An off-centre donor in a parabolic wire

The confinement has ω_x = 0.25 and ω_y = 0.25. In effective atomic units and without spin, H = ½p² + 0.03125(x − 1)² + 0.03125y² − 1/r. Enclose E, the lowest level with even parity under y → −y and odd parity under z → −z, in the 3D continuum.

Bounds, including intermediate ones, are rounded outwards (lower ones down, upper ones up). Gaps and percentages come from the printed numbers.

Expanded, H = H₀ − 1/r with H₀ = ½p² + 0.03125ρ² − 0.0625x + 0.03125, where ρ² = x² + y². Its normal modes have Ω = 0.25 along x; Ω = 0.25 along y, and motion along z is free. So its spectrum in the sector starts at E₀ = 0.25.

Dropping the harmonic terms leaves the Coulomb level n = 2, so E ≥ −1/8. Giving 0.36p² to the attraction puts its level n = 2 at −0.125/0.72. Then H₀ − 0.36p² starts at 0.25·√0.28 ≥ 0.1322. Together, E ≥ −0.0415. From above, the trial function r e^(−λr) with nℓ, abs(m) = 2p, 0 has ⟨H⟩ = 0.5λ² − 0.5λ + 0.03125 + 0.09375/λ², and λ = 0.83 gives E ≤ 0.0968.

To prove E ≥ ε, show that H − ε has no negative eigenvalue. For a share t of the kinetic energy, write H − ε = [t(p² + λ²)/2 − 1/r] + W. The bracket is diagonal in the Sturmians, which are Coulomb functions with the common exponent λ and ⟨1/r⟩ = 1. Its entries are tλn − 1, with n = radial nodes + ℓ + 1, so only the first few are negative. If W ≥ 0, then W ≥ WP(PWP)⁻¹PW for any projector P (Aronszajn), and with P on a few Sturmians that leaves a finite matrix. For one function φ, with w = ⟨s, Wφ⟩ on each Sturmian s, the determinant changes sign, so that one negative eigenvalue is lifted, if ⟨φ, Wφ⟩ + Σw²/(tλn − 1) < 0. Sturmians left out of a table have w = 0.

Take t = 0.46, λ = 0.9 and ε = −0.003. Then H₀ − 0.23p² starts at 0.25·√0.54 ≥ 0.18371. That is at least ε + tλ²/2 = 0.1833, so W ≥ 0. For the single Sturmian φ with nℓ, abs(m) = 2p, 0,
  Wφ = [0.972/r − 0.37075 + 0.03125ρ² − 0.0625x]φ.
The table has each operator's element between s and φ at λ = 1. By scaling, w is their sum with the weights −0.37075/0.9 ≈ −0.41194, 0.03125/0.9³ ≈ 0.042867 and −0.0625/0.9² ≈ −0.077160, plus 0.972 for s = φ.
s (nℓ, abs(m)) | overlap | ρ² | x | w | tλn − 1 | w²/(tλn − 1)
2p, 0 | 2 | 6 | 0 | 0.4053 | −0.172 | −0.9550
3p, 0 | −1 | −9 | 0 | 0.02614 | 0.242 | 0.0028
3d, 1 | 0 | 0 | −3 | 0.2315 | 0.242 | 0.2215
4p, 0 | 0 | 9√10/5 | 0 | 0.2440 | 0.656 | 0.09076
4d, 1 | 0 | 0 | √6/2 | −0.09450 | 0.656 | 0.01361
4f, 0 | 0 | −12√10/5 | 0 | −0.3253 | 0.656 | 0.1613
5p, 0 | 0 | −3√5/5 | 0 | −0.05751 | 1.07 | 0.0031
5f, 0 | 0 | 6√5/5 | 0 | 0.1150 | 1.07 | 0.01236
The last column and ⟨φ, Wφ⟩ = 0.4053 add up to −0.044 < 0. That lifts the bracket's only negative entry, so E ≥ −0.003.

A mixture φ = Σ c·s does better, at t = 0.35, λ = 1 and ε = 0.02. Then H₀ − 0.175p² starts at 0.25·√0.65 ≥ 0.20155. That covers ε + tλ²/2 = 0.195. With ⟨X⟩ for ⟨s, Xφ⟩ at λ = 1,
  w = ⟨s, Wφ⟩ = 0.65·n·c − 0.48875⟨1⟩ + 0.03125⟨ρ²⟩ − 0.0625⟨x⟩.
s (nℓ, abs(m)) | c | ⟨1⟩ | ⟨ρ²⟩ | ⟨x⟩ | w | tλn − 1 | w²/(tλn − 1)
2p, 0 | 20 | 45.000 | 144.13 | 9.0000 | 7.9478 | −0.3 | −210.56
3p, 0 | −5 | −33.41886 | −233.5922 | −13.50000 | 0.12746 | 0.05 | 0.325
3d, 1 | −3 | −9.00000 | −72.0000 | −72.0645 | 0.80278 | 0.05 | 12.889
4p, 0 | −1 | 3.905694 | 148.1445 | 8.538150 | −0.41303 | 0.4 | 0.426
4d, 1 | 0 | 3.6742 | 88.182 | 36.523 | −1.3228 | 0.4 | 4.3745
4f, 2 | 0 | 0 | 0 | 14.697 | −0.91856 | 0.4 | 2.1094
4f, 0 | 2 | 8.0000 | −134.66 | −11.384 | −2.2066 | 0.4 | 12.173
5p, 0 | 0 | 2.1213 | −9.7505 | −2.0125 | −1.2157 | 0.75 | 1.9706
5d, 1 | 0 | 0 | −47.135 | 3.6560 | −1.7015 | 0.75 | 3.8601
5f, 2 | 0 | 0 | 0 | −5.1962 | 0.32476 | 0.75 | 0.141
5f, 0 | 0 | −2.8284 | 7.5733 | 4.0249 | 1.3675 | 0.75 | 2.4934
5g, 1 | 0 | 0 | 48.107 | −16.903 | 2.5598 | 0.75 | 8.7368
6p, 0 | 0 | 0 | −28.7552 | 0 | −0.89860 | 1.1 | 0.734
6d, 1 | 0 | 0 | 9.6214 | −4.5638 | 0.58591 | 1.1 | 0.312
6f, 0 | 0 | 0 | 51.540 | 0 | 1.6106 | 1.1 | 2.3582
6g, 1 | 0 | 0 | −15.213 | 5.3452 | −0.80948 | 1.1 | 0.596
6h, 0 | 0 | 0 | −67.612 | 0 | −2.1129 | 1.1 | 4.0585
7p, 0 | 0 | 0 | 9.1277 | 0 | 0.28524 | 1.45 | 0.0561
7f, 0 | 0 | 0 | −17.892 | 0 | −0.55913 | 1.45 | 0.216
7h, 0 | 0 | 0 | 19.518 | 0 | 0.60994 | 1.45 | 0.257
Here Σ cw = 151.9 and the last column sums to −152.5. Their total is negative, so E ≥ 0.02.

Now P takes all Sturmians with n ≤ N. The upper bound is Rayleigh–Ritz's in the same shells, with its own λ, and both are checked in interval arithmetic.
N | functions | λ | t | lower | upper | gap/binding | seconds, given λ
2 | 1 | 0.95 | 0.42 | −0.001 | 0.098 | 0.46 | 0.01
3 | 3 | 0.75 | 0.54 | 0.015 | 0.068 | 0.25 | 0.01
4 | 7 | 1 | 0.35 | 0.024 | 0.047 | 0.11 | 0.01
6 | 22 | 1 | 0.34 | 0.0330 | 0.0375 | 0.021 | 0.02
8 | 50 | 1.2 | 0.25 | 0.03497 | 0.03593 | 0.0045 | 0.02
11 | 125 | 1.2 | 0.25 | 0.035522 | 0.035605 | 3.9e-4 | 0.06
15 | 308 | 1.5 | 0.17 | 0.0355779 | 0.0355817 | 1.8e-5 | 0.3
18 | 525 | 1.5 | 0.17 | 0.03558022 | 0.03558072 | 2.3e-6 | 0.9
The binding energy obeys 0.21441928 ≤ E₀ − E ≤ 0.21441978, and relative gaps use its lower end. The earlier lower bounds fall short of the best upper one by 75% (free atom), 36% (shared kinetic energy), 18% (one-function projection) and 7.3% (mixture).

Perturbation theory from −1/8 adds 0.40625 at first order, and −1.65 (ℓ = 1), −39/128 (ℓ = 2) and −0.975 (ℓ = 3) at second order. Its total, −2.65, is below the best lower bound by 1250% of the binding energy.

Keeping only the lowest angular momenta, at N = 15 and the same λ, with t searched afresh:
max ℓ | its weight in ψ at N = 18 (uncertified) | lower | upper
1 | 0.8693 | −0.040 | 0.084
2 | 0.0559 | 0.005 | 0.061
3 | 0.0595 | 0.023 | 0.0432
4 | 0.0079 | 0.0309 | 0.0393
5 | 0.0054 | 0.0333 | 0.0370

The best Ritz function's moments (uncertified), with the first trial's in brackets, are ⟨1/r⟩ ≈ 0.338 (0.415), ⟨x²⟩ ≈ 2.15 (2.18), ⟨y²⟩ ≈ 1.64 (2.18), ⟨z²⟩ ≈ 11.4 (6.53) and ⟨x⟩ ≈ 0.680 (0).

Varying a factor on the confining frequencies:
factor | E₀ | binding at least | at most
0.3 | 0.075 | 0.17297 | 0.17299
0.7 | 0.175 | 0.20165 | 0.20166
1 | 0.25 | 0.21441 | 0.21442
1.4 | 0.35 | 0.22607 | 0.22611

The sector's lowest level of H + gx is concave in g, and its slope is the mean ⟨x⟩. So the chords between lower bounds at ±g and E ≤ 0.03558072 enclose that mean.
g | lower at g | lower at −g | mean ≥ | ≤
0.02 | 0.04690892 | 0.01960037 | 0.56 | 0.80
0.002 | 0.03691786 | 0.03419614 | 0.668 | 0.693
0.0002 | 0.03571607 | 0.03544391 | 0.6767 | 0.6841